Ising model on the hexagonal lattice of chains, with J₁, J₂, J₄, J₅ and J₆

The infinite hexagonal lattice of chains consists of the integer points (x, y, z), with metric R² = 3x² + 3xy + 3y² + 2z². Each site has a spin σ = ±1, and H = Σ J σᵢσⱼ, counting each pair once, with couplings labelled by symmetry class.

class | R² | example | pairs per site
1 | 2 | (0,0,0) to (0,0,1) | 1
2 | 3 | (0,0,0) to (1,0,0) | 3
4 | 8 | (0,0,0) to (0,0,2) | 1
5 | 9 | (0,0,0) to (1,1,0) | 3
6 | 11 | (0,0,0) to (1,0,2), Δz = ±2 | 6

Bound the ground-state energy per site, E₀, for (J₁, J₂, J₄, J₅, J₆) = (−20, 9, 11, −6, 6), (6, 3, 2, 2, −1), (3, 2, 1, −2, 1), (12, 3, 13, −3, −2) and (−5, −1, 1, −1, 1).

With spatial averages C = ⟨σᵢσⱼ⟩, the energy per site is E = J₁C₁ + 3J₂C₂ + J₄C₄ + 3J₅C₅ + 6J₆C₆. An inequality that holds in every state of a small cluster can be averaged over all the cluster's symmetry images. That makes it a linear constraint on these moments in any configuration, periodic or not. Below, a, b, c, … are the values on a cluster's sites, in order, and brackets give the classes of their pairs. Each step adds a constraint that the last optimum violates, and minimizes E again. The steps were picked from a wider search, with the final certificate known.

For (−20, 9, 11, −6, 6), E = −20C₁ + 27C₂ + 11C₄ − 18C₅ + 36C₆. Term by term, E ≥ −112 at the moments (C₁, C₂, C₄, C₅, C₆) = (1, −1, −1, 1, −1).
On the triangle a (0,0,0), b (0,1,0), c (1,0,2) [ab in class 2; ac, bc in 6], ⟨(a+b+c)²⟩ = 3 + 2C₂ + 4C₆ ≥ 1, as the sum is odd, so L₁ = 1 + C₂ + 2C₆ ≥ 0. It was −2 at the last optimum; now linear programming gives E ≥ −76 at (1, −1, −1, 1, 0).
On the straight row a (0,0,0), b (0,0,1), c (0,0,2) [ab, bc in 1; ac in 4], (a−b+c)² ≥ 1 gives L₂ = 1 − 2C₁ + C₄ ≥ 0. It was −2; now E ≥ −56 at (0, −1, −1, 1, 0).
On (0,0,0), (1,0,0), (0,1,0) [all pairs in class 2], (a+b+c)² ≥ 1 gives L₃ = 1 + 3C₂ ≥ 0. It was −2; now E ≥ −50 at (0, −1/3, −1, 1, −1/3).
On (0,0,0), (1,0,0), (0,0,2) [ab in 2; ac in 4; bc in 6], (a+b+c)² ≥ 1 gives L₄ = 1 + C₂ + C₄ + C₆ ≥ 0. It was −2/3; now E ≥ −148/3 at (1/3, −1/3, −1/3, 1, −1/3).
On a (0,0,0), b (1,0,0), c (0,1,0), d (0,0,2), e (1,0,2) [ab, ac, bc, de in 2; ad, be in 4; ae, bd, cd, ce in 6], ⟨(a+b+c+d+e)²⟩ = 5 + 8C₂ + 4C₄ + 8C₆ ≥ 1, so L₅ = 1 + 2C₂ + C₄ + 2C₆ ≥ 0. It was −2/3; now E ≥ −146/3 at (2/3, −1/3, 1/3, 1, −1/3).
The certificate is E + 146/3 = 17L₁ + 10L₂ + (8/3)L₃ + L₅ + 18(1 − C₅), in which no term is negative. From above, a search of periodic cells suggests σ = −1 only where 4x − 4y + 3z ≡ 0, 1, 3, 4, 6, 9 mod 12 (12-site cell). Per cell 2 of 12, 24 of 36, 4 of 12, 0 of 36 and 48 of 72 pairs are antiparallel, which matches the optimum, so E₀ = −146/3.
Relative to the ordering energy (a uniformly random configuration’s energy minus this one’s), 146/3, the gap went 130%, 56%, 15%, 2.7%, 1.4%, 0, and dropping one constraint reopens it to 29% (L₁), 19% (L₂), 11% (L₃) or 1.4% (L₅). For general couplings the multipliers are (6J₆ − J₁ − 2J₄)/2 on L₁, −J₁/2 on L₂, (6J₂ − J₁ − 2J₄ − 6J₆)/6 on L₃, (J₁ + 2J₄)/2 on L₅ and −3J₅ on (1 − C₅). Varying J₂ alone, the proof holds for J₂ ≥ 19/3. Below 19/3 the structure is beaten by σ = −1 only where z ≡ 0, 1 mod 4 (4-site cell), with moments (0, 1, −1, 1, −1).

For (6, 3, 2, 2, −1), E = 6C₁ + 9C₂ + 2C₄ + 6C₅ − 6C₆. With L₁ to L₅, E ≥ −23 at (−1, −1/3, −1, −1, 1).
On (0,0,0), (1,1,0), (1,0,2) [ab in 5; ac, bc in 6], (a+b−c)² ≥ 1 gives L₆ = 1 + C₅ − 2C₆ ≥ 0. It was −2; now E ≥ −47/3 at (−1, −1/3, −1/3, −1, 0).
On the sites of L₂, (a+b+c)² ≥ 1 gives L₇ = 1 + 2C₁ + C₄ ≥ 0. It was −4/3; now E ≥ −13 at (−1, −1/3, 1, −1, 0).
On (2,0,0), (0,1,0), (1,2,0) [all pairs in class 5], (a+b+c)² ≥ 1 gives L₈ = 1 + 3C₅ ≥ 0. It was −2; now E ≥ −11 at (−1, −1/3, 1, −1/3, 1/3).
On the sites of L₄, (a+b−c)² ≥ 1 gives L₉ = 1 + C₂ − C₄ − C₆ ≥ 0. It was −2/3; now E ≥ −31/3 at (−2/3, −1/3, 1/3, −1/3, 1/3).
On a (1,−1,0), b (−1,0,0), c (0,0,0), d (0,1,0), e (0,0,2) [ac, bc, cd in 2; ce in 4; ab, ad, bd in 5; ae, be, de in 6], ⟨(a+b+c+d−e)²⟩ = 5 + 6C₂ − 2C₄ + 6C₅ − 6C₆ ≥ 1, so L₁₀ = 2 + 3C₂ − C₄ + 3C₅ − 3C₆ ≥ 0. It was −4/3; now E ≥ −9 at (0, −1/3, −1, −1/3, 1/3).
The certificate is E + 9 = 2L₃ + (3/2)L₆ + 3L₇ + (1/2)L₈ + L₁₀. Take σ = −1 only where 2y + z ≡ 0, 1 mod 4 (4-site cell). Per cell 2 of 4, 8 of 12, 4 of 4, 8 of 12 and 8 of 24 pairs are antiparallel, which matches the optimum, so E₀ = −9.
Relative to the ordering energy, 9, the gap went 156%, 74%, 44%, 22%, 15%, 0, and dropping one constraint reopens it to 22% (L₃), 67% (L₇) or 15% (L₁₀). Dropping just L₆ or L₈ costs nothing. As C₄ = −1 + L₃ + (3/2)L₆ + (1/2)L₈ − L₁₀, and C₄ ≥ −1 always, any configuration within ε of E₀ has −1 ≤ C₄ ≤ −1 + ε.

For (3, 2, 1, −2, 1), E = 3C₁ + 6C₂ + C₄ − 6C₅ + 6C₆. With L₁ to L₁₀, E ≥ −12 at (−1, −1/3, 1, 1, −1/3).
The certificate is E + 12 = 3L₁ + L₃ + L₇ + (1 + C₁) + 6(1 − C₅). Take σ = −1 only where 2x − 2y + 3z ≡ 0, 1, 2 mod 6 (6-site cell). Per cell 6 of 6, 12 of 18, 0 of 6, 0 of 18 and 24 of 36 pairs are antiparallel, which matches the optimum, so E₀ = −12.
Relative to the ordering energy, 12, dropping one constraint reopens the gap to 17% (L₁), 5.0% (L₃) or 5.6% (L₇). For general couplings the multipliers are 3J₆ on L₁, J₂ − J₆ on L₃, J₄ on L₇, J₁ − 2J₄ on (1 + C₁) and −3J₅ on (1 − C₅). Varying J₂ alone, the proof holds for J₂ ≥ 1.

For (12, 3, 13, −3, −2), E = 12C₁ + 9C₂ + 13C₄ − 9C₅ − 12C₆. With L₁ to L₁₀, E ≥ −37 at (0, −1/3, −1, 1, 1).
On the sites of L₁, (a+b−c)² ≥ 1 gives L₁₁ = 1 + C₂ − 2C₆ ≥ 0. It was −4/3; now E ≥ −29 at (0, −1/3, −1, 1, 1/3).
The certificate is E + 29 = L₃ + 6L₇ + 6L₁₁ + 7(1 + C₄) + 9(1 − C₅). Take σ = −1 only where 4x − 4y + 3z ≡ 0, 1, 2, 3, 5, 10 mod 12 (12-site cell). Per cell 6 of 12, 24 of 36, 12 of 12, 0 of 36 and 24 of 72 pairs are antiparallel, which matches the optimum, so E₀ = −29.
Relative to the ordering energy, 29, the gap went 28%, 0, and dropping one constraint reopens it to 41% (L₇) or 28% (L₁₁). Dropping just L₃ costs nothing. The simpler choice of σ = −1 only where 2x + y − 2z ≡ 0, 1, 3, 6 mod 8 (8-site cell) has moments (0, −1/3, −1, 2/3, 1/3), so the certificate's nonzero term is 1 − C₅ = 1/3, and it lies 9·(1/3) = 3 above the lower bound.

For (−5, −1, 1, −1, 1), E = −5C₁ − 3C₂ + C₄ − 3C₅ + 6C₆. With L₁ to L₁₁, E ≥ −16 at (1, 1, 1, 1, −1).
On the sites of L₄, (b+c−a)² ≥ 1 gives L₁₂ = 1 − C₂ − C₄ + C₆ ≥ 0. It was −2; now E ≥ −13 at (0, 1, −1, 1, −1).
The certificate is E + 13 = (5/2)L₂ + (3/2)L₁₂ + (3/2)(1 − C₂) + 3(1 − C₅) + (9/2)(1 + C₆). Take σ = −1 only where z ≡ 0, 1 mod 4 (4-site cell). Per cell 2 of 4, 0 of 12, 4 of 4, 0 of 12 and 24 of 24 pairs are antiparallel, which matches the optimum, so E₀ = −13.
Relative to the ordering energy, 13, the gap went 23%, 0, and dropping one constraint reopens it to 38% (L₂) or 23% (L₁₂). As C₄ = −1 − L₁₂ + (1 − C₂) + (1 + C₆), and C₄ ≥ −1 always, any configuration within ε of E₀ has −1 ≤ C₄ ≤ −1 + (2/3)ε.

The searches whose results were kept took 0.02 s, with candidate clusters and inequalities already listed.